A ground-state bootstrap for a spin-½ chain with YXY, XZ and ZZ terms

Each site n ∈ ℤ has a spin ½, with Pauli matrices Xₙ, Yₙ, Zₙ, and

H = Σₙ [−YₙXₙ₊₁Yₙ₊₂ − 2 XₙZₙ₊₁ − ZₙZₙ₊₁].

Without a trial state, bound ⟨XₙZₙ₊₂⟩ and the energy per site, e, in every translation-invariant ground state.

Bounds are rounded outwards (lower ones down, upper ones up). Widths and percentages come from the printed bounds.

A ground state is stationary and no local operator A can lower its energy, so ⟨[H, A]⟩ = 0 and ⟨A†[H, A]⟩ ≥ 0. Here

[H, Xₙ] = 2i(−2Xₙ₋₁Yₙ − Zₙ₋₁Yₙ − YₙZₙ₊₁ + Yₙ₋₂Xₙ₋₁Zₙ + ZₙXₙ₊₁Yₙ₊₂),
[H, Yₙ] = 2i(2Xₙ₋₁Xₙ + Zₙ₋₁Xₙ + XₙZₙ₊₁ − 2ZₙZₙ₊₁ − Yₙ₋₁ZₙYₙ₊₁),
[H, Zₙ] = 2i(2YₙZₙ₊₁ − Yₙ₋₂Xₙ₋₁Xₙ + Yₙ₋₁YₙYₙ₊₁ − XₙXₙ₊₁Yₙ₊₂).

A semidefinite program over locally translation-invariant density matrices on four spins gives only ⟨XₙZₙ₊₂⟩ ≥ −1. Each line adds one equation, or the real part of one inequality, rescaled and with its strings translated to the origin. It was picked for its gain and brevity, from up to 12 violated ones tried at that step. Its value at the previous optimum and the program's new bound follow.
- A = 2Y₁ − iY₁Y₂ + 2iZ₁Z₂: ⟨2X₁X₂ − 19X₁Z₂ + Z₁X₂ − 3Z₁Z₂ − 4X₁Z₃ − 7Y₁X₂Y₃ + Y₁Z₂Y₃⟩ ≤ −8 (was 4.00), and now ⟨XₙZₙ₊₂⟩ ≥ −0.693.
- A = X₁Y₂ + 2Y₁X₂ − Z₁Y₂: ⟨2X₁X₂ + 15X₁Z₂ + Z₁X₂ + 10Z₁Z₂ + 12X₁Z₃ + 8Z₁Z₃ + 7Y₁X₂Y₃ + Y₁Z₂Y₃⟩ ≥ 0 (was −2.70), and now ⟨XₙZₙ₊₂⟩ ≥ −0.670.
- A = Y₁: ⟨2X₁X₂ + X₁Z₂ + Z₁X₂ − 2Z₁Z₂ − Y₁Z₂Y₃⟩ = 0 (was 0.88), and now ⟨XₙZₙ₊₂⟩ ≥ −0.640.
- A = Y₁X₂: ⟨2X₁X₂X₃ − Y₁Y₂Z₃ + Z₁X₂X₃ + Y₁Z₂X₃Y₄⟩ = 0 (was −0.64), and now ⟨XₙZₙ₊₂⟩ ≥ −0.625.

Starting afresh from ⟨XₙZₙ₊₂⟩ ≤ 1:
- A = 2X₂ + 2iX₁Y₂ − iY₁X₂: ⟨4X₁X₂ + 32X₁Z₂ + 2Z₁X₂ + 22Z₁Z₂ − 16X₁Z₃ − 8Z₁Z₃ + 13Y₁X₂Y₃ + 2Y₁Z₂Y₃⟩ ≥ 16 (was −16.00), and now ⟨XₙZₙ₊₂⟩ ≤ 0.705.
- A = Y₁X₂: ⟨2X₁X₂X₃ − Y₁Y₂Z₃ + Z₁X₂X₃ + Y₁Z₂X₃Y₄⟩ = 0 (was 0.61), and now ⟨XₙZₙ₊₂⟩ ≤ 0.690.
- A = Y₁: ⟨2X₁X₂ + X₁Z₂ + Z₁X₂ − 2Z₁Z₂ − Y₁Z₂Y₃⟩ = 0 (was 0.22), and now ⟨XₙZₙ₊₂⟩ ≤ 0.687.
- A = Y₁Y₂Y₃: ⟨Z₁ + Y₁Z₂Y₄ + Y₁Z₃Y₄ − 2X₁X₂Y₃Y₄ − Y₁Y₂X₃Z₄ + 2Y₁Y₂Z₃Z₄ − Z₁X₂Y₃Y₄⟩ = 0 (was 0.26), and now ⟨XₙZₙ₊₂⟩ ≤ 0.685.

Starting afresh from e ≤ 2.049:
- A = X₁ − 2Z₁ + 2iY₁Z₂: ⟨2X₁X₂ + 18X₁Z₂ + Z₁X₂ + 7Z₁Z₂ − 4X₁Z₃ − 2Z₁Z₃ − 2X₁Y₂Y₃ + 11Y₁X₂Y₃ + Y₁Z₂Y₃ + 4Z₁Y₂Y₃⟩ ≥ 10 (was −22.80), and now e ≤ −0.459.
- A = 2Y₁ − iY₁Y₂ + 2iZ₁Z₂: ⟨2X₁X₂ − 19X₁Z₂ + Z₁X₂ − 3Z₁Z₂ − 4X₁Z₃ − 7Y₁X₂Y₃ + Y₁Z₂Y₃⟩ ≤ −8 (was 0.17), and now e ≤ −0.683.
- A = 2X₂ − iY₁X₂ + 2iZ₁Y₂: ⟨4X₁X₂ + 16X₁Z₂ + 2Z₁X₂ + 22Z₁Z₂ + 4X₁Z₃ − 8Z₁Z₃ + 17Y₁X₂Y₃ − 8Y₁Y₂X₃ + 2Y₁Z₂Y₃⟩ ≥ 8 (was −3.35), and now e ≤ −0.741.

The state may be averaged over complex conjugation and over the Pauli strings that commute with H, which settles many equations. With the remaining ones that fit the window (for single strings A within it), and the inequalities of all A on k adjacent spins, the bounds are as follows. Widths are those of e, relative to the estimate |e| ≈ 1.86825 from the trial state below.

spins | k | equations | ⟨XₙZₙ₊₂⟩ | e | width / |e| | time
3 | 1 | 1 | −1 to 1 | −2.528 to 0.001 | 135% | 0.04 s
4 | 2 | 6 | −0.557 to 0.643 | −2.018 to −1.033 | 53% | 0.1 s
5 | 3 | 28 | −0.090 to 0.452 | −1.9555 to −1.433 | 28% | 0.9 s
6 | 3 | 120 | −0.010 to 0.430 | −1.916 to −1.478 | 23% | 21 s

A matrix-product state of bond dimension 32 has ⟨XₙZₙ₊₂⟩ = 0.3169 and proves e ≤ −1.86825. On five spins:

conditions | ⟨XₙZₙ₊₂⟩
equations only | −0.699 to 0.615
equations, k = 1 | −0.699 to 0.615
equations, k = 2 | −0.431 to 0.486
equations, k = 3 | −0.090 to 0.452
e ≤ −1.86825 only | 0.079 to 0.475
equations, k = 3, e ≤ −1.86825 | 0.129 to 0.416

The interval from commutators, of width 0.542, is 1.4 times wider than the one from the trial energy, of width 0.396. On five spins positivity alone gives e ≥ −1.9691, and commutators raise that to −1.9555, closing about 13% of its gap to −1.86825. Without a trial state, the best bounds are −0.010 ≤ ⟨XₙZₙ₊₂⟩ ≤ 0.430 and −1.916 ≤ e ≤ −1.478. They come from the first table's row for six spins. The programs' certificates are not printed.